Delsarte–Yudin bounds for 150 particles on the sphere S³ with the Riesz repulsion 1/r^(3/2)

N = 150 classical particles lie on the unit sphere in ℝ⁴, and r is the chord between two. The energy E sums 1/r^(3/2) over all 11175 pairs, and E₀ is its minimum.

Bounds are rounded outwards (lower ones down, upper ones up). Gaps come from the printed bounds, and shares of the gap are rounded so that they add up.

With t = x·y = 1 − r²/2, a pair has f(t) = 1/(2 − 2t)^(3/4). The zonal polynomials of S³ are P₁ = t, P₂ = (4t² − 1)/3, P₃ = 2t³ − t, P₄ = (16t⁴ − 12t² + 1)/5, P₅ = (16t⁵ − 16t³ + 3t)/3, P₆ = (64t⁶ − 80t⁴ + 24t² − 1)/7, … By the addition theorem, each structure factor S_k = 1 + (1/75) Σ_pairs P_k(t) is a sum of squares. For h = Σ c_k P_k,
E = 11250 c₀ − 75 h(1) + Σ_pairs (f − h) + 75 Σ_(k≥1) c_k S_k,
so E₀ ≥ 11250 c₀ − 75 h(1) if h ≤ f and c₁, c₂, … ≥ 0.

Where should h touch f? The uniform moments are ⟨t^j⟩ = 0, 1/4, 0, 1/8, 0, 5/64, 0, 7/128, 0, … If S₁ to S_m vanished, a particle's 149 partners would have Σ t^j = 150⟨t^j⟩ − 1 = −1, 73/2, −1, 71/4, −1, 343/32, −1, 461/64, −1, … up to j = m. Rule m, the Gauss or Radau quadrature for these sums, puts w partners at each root t of a polynomial. As f's derivatives are nonnegative, its Hermite interpolant there is an h ≤ f. Each has c_k ≥ 0, and proves E₀ ≥ 75 Σ w f. The last column is the rule's own 1 + Σ w P_(m+1)(t), which no real configuration can make negative. The table skips some m, and its entries are calculated from the unrounded t and w.
m | polynomial | t (w) | f(t) | lower bound | S_(m+1)
1 | 149t + 1 | −0.007 (149) | 0.5916 | 6611 | −49
2 | (t + 1)(296t − 71) | −1 (29.63), 0.240 (119.37) | 0.3536, 0.7304 | 7324 | −54
3 | 290t² + 6t − 71 | −0.505 (73.95), 0.485 (75.05) | 0.4375, 0.9775 | 7928 | −28
4 | (t + 1)(426t² − 130t − 71) | −1 (10.52), −0.283 (82.57), 0.588 (55.92) | 0.3536, 0.4932, 1.157 | 8185 | −31
5 | 136t³ + 6t² − 66t − 1 | −0.712 (36.69), −0.015 (73.88), 0.683 (38.42) | 0.3974, 0.5879, 1.406 | 8403 | −19
7 | 192t⁴ + 16t³ − 138t² − 6t + 11 | −0.813 (20.06), −0.324 (52.79), 0.281 (53.7), 0.774 (22.45) | 0.3805, 0.4816, 0.7611, 1.814 | 8598 | −13
9 | 1520t⁵ + 240t⁴ − 1424t³ − 144t² + 249t + 9 | −0.871 (11.83), −0.518 (35.7), −0.036 (48.32), 0.450 (37.86), 0.817 (15.29) | 0.3717, 0.4347, 0.5792, 0.9311, 2.125 | 8673.5 | −8.5
11 | 1888t⁶ + 672t⁵ − 2080t⁴ − 560t³ + 540t² + 84t − 19 | −0.910 (7.04), −0.656 (23.21), −0.286 (37.28), 0.134 (39.69), 0.529 (29.08), 0.832 (12.7) | 0.3660, 0.4073, 0.4925, 0.6624, 1.046, 2.269 | 8692.96 | −2.0
12 | (t + 1)(2128t⁶ + 432t⁵ − 2280t⁴ − 360t³ + 570t² + 54t − 19) | −1 (0.69), −0.866 (9.43), −0.607 (23.87), −0.250 (36.07), 0.152 (38.12), 0.535 (28.27), 0.833 (12.55) | 0.3536, 0.3725, 0.4165, 0.5029, 0.6730, 1.056, 2.277 | 8693.73 | 5.8
At m = 13, the rule has a root outside (−1, 1). Rule 12 has S₁₄ = 11, S₁₅ = −6.4, S₁₆ = −3.0, S₁₇ = 2.0, S₁₈ = 0.69.

For an explicit h of degree 5, round the nodes to −0.7, −0.7, 0, 0, 0.7, 0.7 (doubled where h is tangent). Calculated unrounded and shown to 5 decimals, f's divided differences are
order 0: 0.39938, 0.39938, 0.5946, 0.5946, 1.46685, 1.46685
order 1: 0.1762, 0.27888, 0.44595, 1.24607, 3.66713
order 2: 0.14669, 0.23867, 1.14303, 3.45866
order 3: 0.13139, 0.64597, 3.30805
order 4: 0.36756, 1.90149
order 5: 1.09566
h = 0.39938 + 0.1762(t + 0.7) + 0.14669(t + 0.7)² + 0.13139(t + 0.7)²t + 0.36756(t + 0.7)²t² + 1.09566(t + 0.7)²t²(t − 0.7)
= 0.5946 + 0.44595t + 0.13493t² + 0.10909t³ + 1.13452t⁴ + 1.09566t⁵
= 0.77015 + 0.84289 P₁ + 0.73937 P₂ + 0.60238 P₃ + 0.35454 P₄ + 0.20544 P₅.
Here f − h = (t + 0.7)²t²(t − 0.7)² f⁽⁶⁾(ξ)/720 ≥ 0, h(1) = 3.51477 and E₀ ≥ 8400.

Rule 12 violates S₁₅ ≥ 0. Linear programs go further, with h ≤ f proved in interval arithmetic.
degree | k > 12 held at S_k ≈ 0 | nearest shells t (w) with w ≥ 0.01, uncertified | lower bound | next S_k ≤ −0.002 (k ≤ 34) | seconds
15 | 15 | 0.16 (37.09), 0.537 (27.99), 0.833 (12.51) | 8693.89 | S₁₆ = −6.8 | 0.1
16 | 15, 16 | 0.184 (33.02), 0.54 (27.31), 0.834 (12.45) | 8694.15 | S₁₇ = −6.2 | 0.1
17 | 15, 16, 17 | 0.265 (21.36), 0.553 (25.02), 0.835 (12.24) | 8694.97 | S₁₈ = −3.3 | 0.1
18 | 15, 16, 17, 18 | 0.32 (16.55), 0.559 (23.41), 0.835 (12.17) | 8695.17 | S₁₉ = −4.0 | 0.1
34 | 15, 16, 17, 18, 19, 20, 24, 29, 30, 31 | 0.42 (14.82), 0.581 (18.07), 0.836 (11.95) | 8695.82 | – | 0.2

The best of 293 numerical descents has, numerically, 52 kinds of site, with t from −0.967 to 0.872. Its verified energy gives 8695.82 ≤ E₀ ≤ 8699.21. Random positions average 9643.6, so the correlation energy (the amount that the upper bound saves) is 944.4. Relative to the correlation energy, the gap is 221% at degree 1, 146% at 2, 82% at 3, 54% at 4, 31% at 5, 11% at 7, 2.7% at 9, 0.66% at 11, 0.58% at 12, 0.56% at 15, 0.54% at 16, 0.45% at 17, 0.43% at 18 and 0.36% at 34.

Of the remaining gap of 3.39, Σ (f − h) supplies 55.5% (all shares are uncertified, and from unrounded values). Here the trial's pairs are assigned to the relaxed optimum's nearest shell in t, for the first 7 of 12:
r | partners, relaxed | partners, trial | share of gap
0.573 | 12.0 | 12.12 | 46.2%
0.915 | 18.1 | 18.6 | 5.8%
1.077 | 14.8 | 14.53 | 0.3%
1.272 | 11.2 | 12.92 | under 0.1%
1.339 | 21.2 | 19.48 | under 0.1%
1.484 | 11.8 | 12.65 | under 0.1%
1.582 | 13.9 | 12.36 | under 0.1%
The S_k supply 44.5%, with 18.6% from those that the next table leaves out. Forbidding P_k at degree 34 adds the last column to the relative gap. A 0 means zero within the solvers' tolerance.
k | c_k | relaxed S_k | trial S_k | share of gap | loss
1 | 0.972 | 0 | 4.7×10⁻⁷ | under 0.1% | 409%
2 | 1.01 | 0 | 6.3×10⁻⁵ | 0.1% | 192%
10 | 0.0607 | 0 | 0.078 | 10.5% | 1.8%
11 | 0.0223 | 0 | 0.22 | 10.8% | 0.55%
12 | 0 | 1.3 | 1.8 | 0% | 0
13 | 0 | 6.6 | 5.6 | 0% | 0
14 | 0 | 2.2 | 1.8 | 0% | 0
15 | 0.00785 | 0 | 0.26 | 4.5% | 0.17%

No slack term can exceed the gap, so a ground state has every r ≥ 0.23 (by interval bounds on the last f − h; the trial's least is 0.507) and S₁ ≤ 3.39/(75c₁) ≤ 0.047, or |Σx| ≤ 2.7.